Local energies for atoms coupled to cavities on a graph of eight sites and ten bonds

The bonds ⟨ij⟩ are 1–2, 2–3, 2–4, 2–5, 3–4, 3–5, 3–6, 4–5, 4–7, 5–8. N bosonic excitations hop by −Σ t(bᵢ†bⱼ + bⱼ†bᵢ). On sites 1, 6, 7 and 8 a two-level atom holds at most one, at energy δ, and elsewhere a cavity holds any number, at energy 0. Enclose the lowest eigenvalue E₀ for
  (a) N = 2; t = 1; δ = 4
  (b) N = 2; t = 3; δ = 2
  (c) N = 2; t = 1; δ = −2

Bounds are rounded outwards (lower ones down, upper ones up). Percentages come from the rounded numbers as printed.

(a) Use the symmetric wavefunction ψ of the N positions, labelled by the sites' occupations. A hop from a site with n bosons then carries a factor n. No off-diagonal element is positive, so by Perron–Frobenius some ground state is nonnegative and has every symmetry. Up to the site permutations (1 6 7 8)(2 3 4 5) and (1 6)(2 3), the amplitudes (with their weights) are ψ₁ on 11000000 (8), ψ₂ on 10100000 (24), ψ₃ on 10000100 (12), ψ₄ on 02000000 (4), ψ₅ on 01100000 (12). The weight w counts the configurations that share an amplitude, times N!/Π nᵢ!. H is symmetric for the squared norm Σ wψ², and ⟨H⟩ = Σ wψ(Hψ)/Σ wψ². On the amplitudes, H acts as
  (Hψ)₁ = 4ψ₁ − 3ψ₂ − ψ₄
  (Hψ)₂ = −ψ₁ + 2ψ₂ − ψ₃ − ψ₅
  (Hψ)₃ = −2ψ₂ + 8ψ₃
  (Hψ)₄ = −2ψ₁ − 6ψ₅
  (Hψ)₅ = −2ψ₂ − 2ψ₄ − 4ψ₅
The row sums are 0, −1, 6, −8, −8, so E₀ ≥ −8 (Gershgorin).

For any positive ψ, the lowest level is a weighted average of the entry-by-entry ratios Hψ/ψ, as the overlap of ψ with that nonnegative ground state shows. So the least ratio is a lower bound (Barta), while ⟨H⟩ is an upper bound. ψ = (1, 1, 1, 6, 6) gives Hψ = (−5, −6, 6, −38, −38), with ratios of about −5, −6, 6, −6.33, −6.33. The least gives E₀ ≥ −19/3 ≥ −6.3334, and ⟨H⟩ = (−40 − 144 + 72 − 912 − 2736)/(8 + 24 + 12 + 144 + 432) = −188/31 ≤ −6.0645.

ψ = (3, 3, 1, 20, 20) gives Hψ = (−17, −18, 2, −126, −126), with ratios of about −5.67, −6, 2, −6.3, −6.3. The least gives E₀ ≥ −63/10 = −6.3, and ⟨H⟩ = (−408 − 1296 + 24 − 10080 − 30240)/(72 + 216 + 12 + 1600 + 4800) = −420/67 ≤ −6.2686.

ψ = (11, 11, 2, 78, 78) gives Hψ = (−67, −69, −6, −490, −490), with ratios of about −6.09, −6.27, −3, −6.28, −6.28. The least gives E₀ ≥ −245/39 ≥ −6.2821, and ⟨H⟩ = (−5896 − 18216 − 144 − 152880 − 458640)/(968 + 2904 + 48 + 24336 + 73008) ≤ −6.2784.

Hence −6.2821 ≤ E₀ ≤ −6.2784, a gap of 0.059% of the trial energy's depth below the best unsymmetrized configuration (at 0). Numerically (uncertified) E₀ ≈ −6.27881, so the lower bound has 89% of the slack.

(b) Now
  (Hψ)₁ = 2ψ₁ − 9ψ₂ − 3ψ₄
  (Hψ)₂ = −3ψ₁ − 4ψ₂ − 3ψ₃ − 3ψ₅
  (Hψ)₃ = −6ψ₂ + 4ψ₃
  (Hψ)₄ = −6ψ₁ − 18ψ₅
  (Hψ)₅ = −6ψ₂ − 6ψ₄ − 12ψ₅
The row sums are −10, −13, −2, −24, −24, so E₀ ≥ −24.

ψ = (1, 1, 1, 3, 3) gives Hψ = (−16, −19, −2, −60, −60), with ratios −16, −19, −2, −20, −20. The least gives E₀ ≥ −20, and ⟨H⟩ = (−128 − 456 − 24 − 720 − 2160)/(8 + 24 + 12 + 36 + 108) = −872/47 ≤ −18.5531.

ψ = (5, 5, 2, 19, 19) gives Hψ = (−92, −98, −22, −372, −372), with ratios of about −18.4, −19.6, −11, −19.58, −19.58. The least gives E₀ ≥ −98/5 = −19.6, and ⟨H⟩ = (−3680 − 11760 − 528 − 28272 − 84816)/(200 + 600 + 48 + 1444 + 4332) = −4033/207 ≤ −19.4830.

ψ = (23, 23, 6, 90, 90) gives Hψ = (−431, −449, −114, −1758, −1758), with ratios of about −18.74, −19.52, −19, −19.53, −19.53. The least gives E₀ ≥ −293/15 ≥ −19.5334, and ⟨H⟩ = (−79304 − 247848 − 8208 − 632880 − 1898640)/(4232 + 12696 + 432 + 32400 + 97200) ≤ −19.5078.

Hence −19.5334 ≤ E₀ ≤ −19.5078, a gap of 0.13% of the trial energy's depth below the best unsymmetrized configuration (at 0). Numerically E₀ ≈ −19.5088, so the lower bound has 96% of the slack.

(c) Now
  (Hψ)₁ = −2ψ₁ − 3ψ₂ − ψ₄
  (Hψ)₂ = −ψ₁ − 4ψ₂ − ψ₃ − ψ₅
  (Hψ)₃ = −2ψ₂ − 4ψ₃
  (Hψ)₄ = −2ψ₁ − 6ψ₅
  (Hψ)₅ = −2ψ₂ − 2ψ₄ − 4ψ₅
The row sums are −6, −7, −6, −8, −8, so E₀ ≥ −8.

ψ = (3, 3, 2, 5, 5) gives Hψ = (−20, −22, −14, −36, −36), with ratios of about −6.67, −7.33, −7, −7.2, −7.2. The least gives E₀ ≥ −22/3 ≥ −7.3334, and ⟨H⟩ = (−480 − 1584 − 336 − 720 − 2160)/(72 + 216 + 48 + 100 + 300) = −165/23 ≤ −7.1739.

ψ = (10, 11, 7, 18, 18) gives Hψ = (−71, −79, −50, −128, −130), with ratios of about −7.1, −7.18, −7.14, −7.11, −7.22. The least gives E₀ ≥ −65/9 ≥ −7.2223, and ⟨H⟩ = (−5680 − 20856 − 4200 − 9216 − 28080)/(800 + 2904 + 588 + 1296 + 3888) ≤ −7.1794.

ψ = (44, 49, 31, 80, 81) gives Hψ = (−315, −352, −222, −574, −582), with ratios of about −7.16, −7.18, −7.16, −7.175, −7.19. The least gives E₀ ≥ −194/27 ≥ −7.1852, and ⟨H⟩ = (−110880 − 413952 − 82584 − 183680 − 565704)/(15488 + 57624 + 11532 + 25600 + 78732) ≤ −7.1797.

Hence −7.1852 ≤ E₀ ≤ −7.1797, a gap of 0.17% of the trial energy's depth below the best unsymmetrized configuration (at −4). Numerically E₀ ≈ −7.17976, so the lower bound has 99% of the slack.